Temple and Lehmann bounds for a rounded exponential well in the p wave

In the continuum in three dimensions, H = −∇² + V(r) (ħ = 1, mass ½), with V(r) = −60(1 + r)e^(−r). Bound the lowest level E with ℓ = 1, using N-term polynomials in r times r² e^(−3r) or in r² times r² e^(−1.75r²) as reduced radial functions. Errors are relative to the binding energy.

Bounds are rounded outwards (lower ones down, upper ones up), and Temple's parameter ρ is rounded down. Errors and the gap come from the printed numbers.

Temple's bound, E ≥ ⟨H⟩ − σ²/(ρ − ⟨H⟩) with σ² = ⟨H²⟩ − ⟨H⟩², follows from (H − E)(H − ρ) ≥ 0. It needs a ρ above ⟨H⟩ and no higher than the rest of this sector's spectrum. Interval arithmetic shows V + 2/r² ≥ −9.693 + 0.677376/sinh²(0.6r) − 48.3516 sech²(0.6r). That Pöschl–Teller potential, a constant plus α²s(s − 1)/sinh²(αr) − α²b(b + 1) sech²(αr) with α = 0.6, s = 1.96 and b = 11.1, adds −α²(b − s − 2n)² to that constant for n nodes. It therefore has its second level at −9.693 − (0.6·7.14)² ≈ −28.05, so take ρ = −28.1. For reference, node counting gives −39.5531863 < E < −39.5531862. The tables give the N-term Ritz upper bound, that state's variance and Temple bound, and Lehmann's lower bound. Brackets give errors from the middle of the node count's interval.

For u = r² e^(−3r), Hu/u = 12/r − 9 − 60e^(−r) − 60r e^(−r). ⟨1/r⟩ = 3/2 = 1.5, ⟨e^(−r)⟩ = 7776/16807 ≈ 0.46266437 and ⟨r e^(−r)⟩ = 38880/117649 ≈ 0.33047455, so ⟨H⟩ ≈ −38.588335. The square is 144/r² − 216/r + 81 − 1440e^(−r)/r − 360e^(−r) + 1080r e^(−r) + 3600e^(−2r) + 7200r e^(−2r) + 3600r²e^(−2r), so ⟨H²⟩ ≈ 432.0000 − 324.0000 + 81.0000 − 1165.9142 − 166.5592 + 356.9125 + 854.2969 + 1067.8711 + 400.4517 ≈ 1536.059 and σ² ≈ 46.999. Temple subtracts 46.999/10.488 ≈ 4.481.
With u normalized and ru added, the matrices of 1, H and H² are S ≈ [[1, 0.833333], [0.833333, 0.833333]], H ≈ [[−38.5883, −32.3243], [−32.3243, −30.4917]] and G ≈ [[1536.06, 1257.28], [1257.28, 1144.02]]. From the unrounded entries, Ritz's equation is λ² + 63.1783λ + 948.686 ≈ 0. Lehmann's bound, the best Temple bound in the span, is the root below ρ of det(G − ρH − λ(H − ρS)), here λ² + 1.69172λ − 1548.17 ≈ 0.
N | Ritz | its σ² | its Temple bound | Lehmann
1 | −38.58 (2.5%) | 47.0 | −43.1 (9.0%) | −43.1 (9.0%)
2 | −38.60 (2.4%) | 41.3 | −42.6 (7.7%) | −40.21 (1.7%)
3 | −39.37 (0.46%) | 4.74 | −39.80 (0.62%) | −39.67 (0.30%)
4 | −39.517 (0.091%) | 4.91 | −39.95 (1.0%) | −39.67 (0.30%)
6 | −39.5441 (0.023%) | 0.565 | −39.594 (0.10%) | −39.5611 (0.020%)
8 | −39.55238 (0.0020%) | 0.220 | −39.572 (0.048%) | −39.5578 (0.012%)
At N = 8 (40 ms), the Ritz state's innermost 1% of probability carries 83% of σ², and its outermost 1% carries 3%.

For u = r² e^(−1.75r²), Hu/u = 17.5 − 12.25r² − 60e^(−r) − 60r e^(−r). ⟨r²⟩ = 5/7 ≈ 0.71428571, ⟨e^(−r)⟩ ≈ 0.46234665 and ⟨r e^(−r)⟩ ≈ 0.34200167, so ⟨H⟩ ≈ −39.510899. The square is 306.25 − 428.75r² + 150.0625r⁴ − 2100e^(−r) − 2100r e^(−r) + 1470r²e^(−r) + 1470r³e^(−r) + 3600e^(−2r) + 7200r e^(−2r) + 3600r²e^(−2r), so ⟨H²⟩ ≈ 306.25000 − 306.25000 + 107.18750 − 970.92796 − 718.20350 + 413.64363 + 371.83015 + 818.33897 + 1114.91935 + 425.25364 ≈ 1562.04178 and σ² ≈ 0.9306. Temple subtracts 0.9306/11.41 ≈ 0.08156.
Adding r²u gives S ≈ [[1, 0.714286], [0.714286, 0.714286]], H ≈ [[−39.5109, −28.3102], [−28.3102, −25.8508]] and G ≈ [[1562.04, 1122.29], [1122.29, 959.477]]. From the unrounded entries, Ritz's equation is λ² + 66.78611λ + 1077.630 ≈ 0. Lehmann's is λ² + 59.01878λ + 769.3114 ≈ 0.
N | Ritz | its σ² | its Temple bound | Lehmann
1 | −39.5108 (0.11%) | 0.931 | −39.593 (0.10%) | −39.593 (0.10%)
2 | −39.514 (0.099%) | 0.941 | −39.597 (0.11%) | −39.584 (0.078%)
3 | −39.55254 (0.0016%) | 0.0317 | −39.5554 (0.0056%) | −39.5553 (0.0053%)
4 | −39.55257 (0.0016%) | 0.0293 | −39.5552 (0.0051%) | −39.5548 (0.0041%)
6 | −39.553162 (0.000061%) | 0.00185 | −39.55333 (0.00036%) | −39.55332 (0.00034%)
8 | −39.5531840 (5.7×10⁻⁶%) | 0.000249 | −39.553206 (0.000050%) | −39.553205 (0.000047%)
At N = 8 (1.3 s), the Ritz state's innermost 1% of probability carries 33% of σ², and its outermost 1% carries 18%.

With ρ = −28.1, the tables give at best −39.553205 ≤ E ≤ −39.5531840, a gap of 0.000053%.